Local energies for atoms coupled to cavities on a graph of six sites and ten bonds

The bonds ⟨ij⟩ are 1–2, 1–3, 1–4, 2–4, 2–5, 3–4, 3–5, 3–6, 4–6, 5–6. N bosonic excitations hop by −Σ t(bᵢ†bⱼ + bⱼ†bᵢ). On sites 1, 2, 5 and 6 a two-level atom holds at most one, at energy δ, and elsewhere a cavity holds any number, at energy 0. Enclose the lowest eigenvalue E₀ for
  (a) N = 2; t = 3 on 3–4 and 1 elsewhere; δ = −4
  (b) N = 2; t = 1; δ = 0

Bounds are rounded outwards (lower ones down, upper ones up). Percentages come from the rounded numbers as printed.

(a) Use the symmetric wavefunction ψ of the N positions, labelled by the sites' occupations. A hop from a site with n bosons then carries a factor n. No off-diagonal element is positive, so by Perron–Frobenius some ground state is nonnegative and has every symmetry. Up to the site permutation (1 6)(2 5)(3 4), the amplitudes (with their weights) are ψ₁ on 110000 (4), ψ₂ on 101000 (4), ψ₃ on 100100 (4), ψ₄ on 100010 (4), ψ₅ on 100001 (2), ψ₆ on 011000 (4), ψ₇ on 010100 (4), ψ₈ on 010010 (2), ψ₉ on 002000 (2), ψ₁₀ on 001100 (2). The weight w counts the configurations that share an amplitude, times N!/Π nᵢ!. H is symmetric for the squared norm Σ wψ², and ⟨H⟩ = Σ wψ(Hψ)/Σ wψ². On the amplitudes, H acts as
  (Hψ)₁ = −8ψ₁ − ψ₃ − ψ₄ − ψ₆ − ψ₇
  (Hψ)₂ = −4ψ₂ − 3ψ₃ − ψ₄ − ψ₅ − ψ₆ − ψ₉ − ψ₁₀
  (Hψ)₃ = −ψ₁ − 3ψ₂ − 4ψ₃ − ψ₅ − ψ₇ − ψ₉ − ψ₁₀
  (Hψ)₄ = −ψ₁ − ψ₂ − 8ψ₄ − ψ₅ − ψ₆ − ψ₇ − ψ₈
  (Hψ)₅ = −2ψ₂ − 2ψ₃ − 2ψ₄ − 8ψ₅
  (Hψ)₆ = −ψ₁ − ψ₂ − ψ₄ − 4ψ₆ − 4ψ₇ − ψ₈ − ψ₁₀
  (Hψ)₇ = −ψ₁ − ψ₃ − ψ₄ − 4ψ₆ − 4ψ₇ − ψ₉
  (Hψ)₈ = −2ψ₄ − 2ψ₆ − 8ψ₈
  (Hψ)₉ = −2ψ₂ − 2ψ₃ − 2ψ₇ − 6ψ₁₀
  (Hψ)₁₀ = −2ψ₂ − 2ψ₃ − 2ψ₆ − 6ψ₉
The row sums are −12, −12, −12, −14, −14, −13, −12, −12, −12, −12, so E₀ ≥ −14 (Gershgorin).

For any positive ψ, the lowest level is a weighted average of the entry-by-entry ratios Hψ/ψ, as the overlap of ψ with that nonnegative ground state shows. So the least ratio is a lower bound (Barta), while ⟨H⟩ is an upper bound. ψ = (4, 4, 4, 5, 5, 4, 4, 4, 4, 4) gives Hψ = (−49, −50, −49, −65, −66, −53, −49, −50, −48, −48), with ratios −12.25, −12.5, −12.25, −13, −13.2, −13.25, −12.25, −12.5, −12, −12. The least gives E₀ ≥ −53/4 = −13.25, and ⟨H⟩ = (−784 − 800 − 784 − 1300 − 660 − 848 − 784 − 400 − 384 − 384)/(64 + 64 + 64 + 100 + 50 + 64 + 64 + 32 + 32 + 32) = −3564/283 ≤ −12.5936.

ψ = (13, 13, 13, 18, 19, 14, 13, 14, 12, 12) gives Hψ = (−162, −166, −160, −230, −240, −178, −164, −176, −150, −152), with ratios of about −12.46, −12.77, −12.31, −12.78, −12.63, −12.71, −12.62, −12.57, −12.5, −12.67. The least gives E₀ ≥ −115/9 ≥ −12.7778, and ⟨H⟩ = (−8424 − 8632 − 8320 − 16560 − 9120 − 9968 − 8528 − 4928 − 3600 − 3648)/(676 + 676 + 676 + 1296 + 722 + 784 + 676 + 392 + 288 + 288) ≤ −12.6240.

Hence −12.7778 ≤ E₀ ≤ −12.6240, a gap of 3.3% of the trial energy's depth below the best unsymmetrized configuration (at −8). Numerically (uncertified) E₀ ≈ −12.6273, so the lower bound has 98% of the slack.

(b) Now
  (Hψ)₁ = −ψ₃ − ψ₄ − ψ₆ − ψ₇
  (Hψ)₂ = −ψ₃ − ψ₄ − ψ₅ − ψ₆ − ψ₉ − ψ₁₀
  (Hψ)₃ = −ψ₁ − ψ₂ − ψ₅ − ψ₇ − ψ₉ − ψ₁₀
  (Hψ)₄ = −ψ₁ − ψ₂ − ψ₅ − ψ₆ − ψ₇ − ψ₈
  (Hψ)₅ = −2ψ₂ − 2ψ₃ − 2ψ₄
  (Hψ)₆ = −ψ₁ − ψ₂ − ψ₄ − 2ψ₇ − ψ₈ − ψ₁₀
  (Hψ)₇ = −ψ₁ − ψ₃ − ψ₄ − 2ψ₆ − ψ₉
  (Hψ)₈ = −2ψ₄ − 2ψ₆
  (Hψ)₉ = −2ψ₂ − 2ψ₃ − 2ψ₇ − 2ψ₁₀
  (Hψ)₁₀ = −2ψ₂ − 2ψ₃ − 2ψ₆ − 2ψ₉
The row sums are −4, −6, −6, −6, −6, −7, −6, −4, −8, −8, so E₀ ≥ −8.

ψ = (2, 3, 3, 3, 3, 3, 3, 2, 4, 4) gives Hψ = (−12, −20, −19, −16, −18, −20, −18, −12, −26, −26), with ratios of about −6, −6.67, −6.33, −5.33, −6, −6.67, −6, −6, −6.5, −6.5. The least gives E₀ ≥ −20/3 ≥ −6.6667, and ⟨H⟩ = (−96 − 240 − 228 − 192 − 108 − 240 − 216 − 48 − 208 − 208)/(16 + 36 + 36 + 36 + 18 + 36 + 36 + 8 + 32 + 32) = −892/143 ≤ −6.2377.

ψ = (7, 13, 12, 10, 11, 12, 11, 7, 17, 17) gives Hψ = (−45, −79, −76, −61, −70, −76, −70, −44, −106, −108), with ratios of about −6.43, −6.08, −6.33, −6.1, −6.36, −6.33, −6.36, −6.29, −6.24, −6.35. The least gives E₀ ≥ −45/7 ≥ −6.4286, and ⟨H⟩ = (−1260 − 4108 − 3648 − 2440 − 1540 − 3648 − 3080 − 616 − 3604 − 3672)/(196 + 676 + 576 + 400 + 242 + 576 + 484 + 98 + 578 + 578) = −6904/1101 ≤ −6.2706.

Hence −6.4286 ≤ E₀ ≤ −6.2706, a gap of 2.5% of the trial energy's depth below the best unsymmetrized configuration (at 0). Numerically E₀ ≈ −6.2726, so the lower bound has 99% of the slack.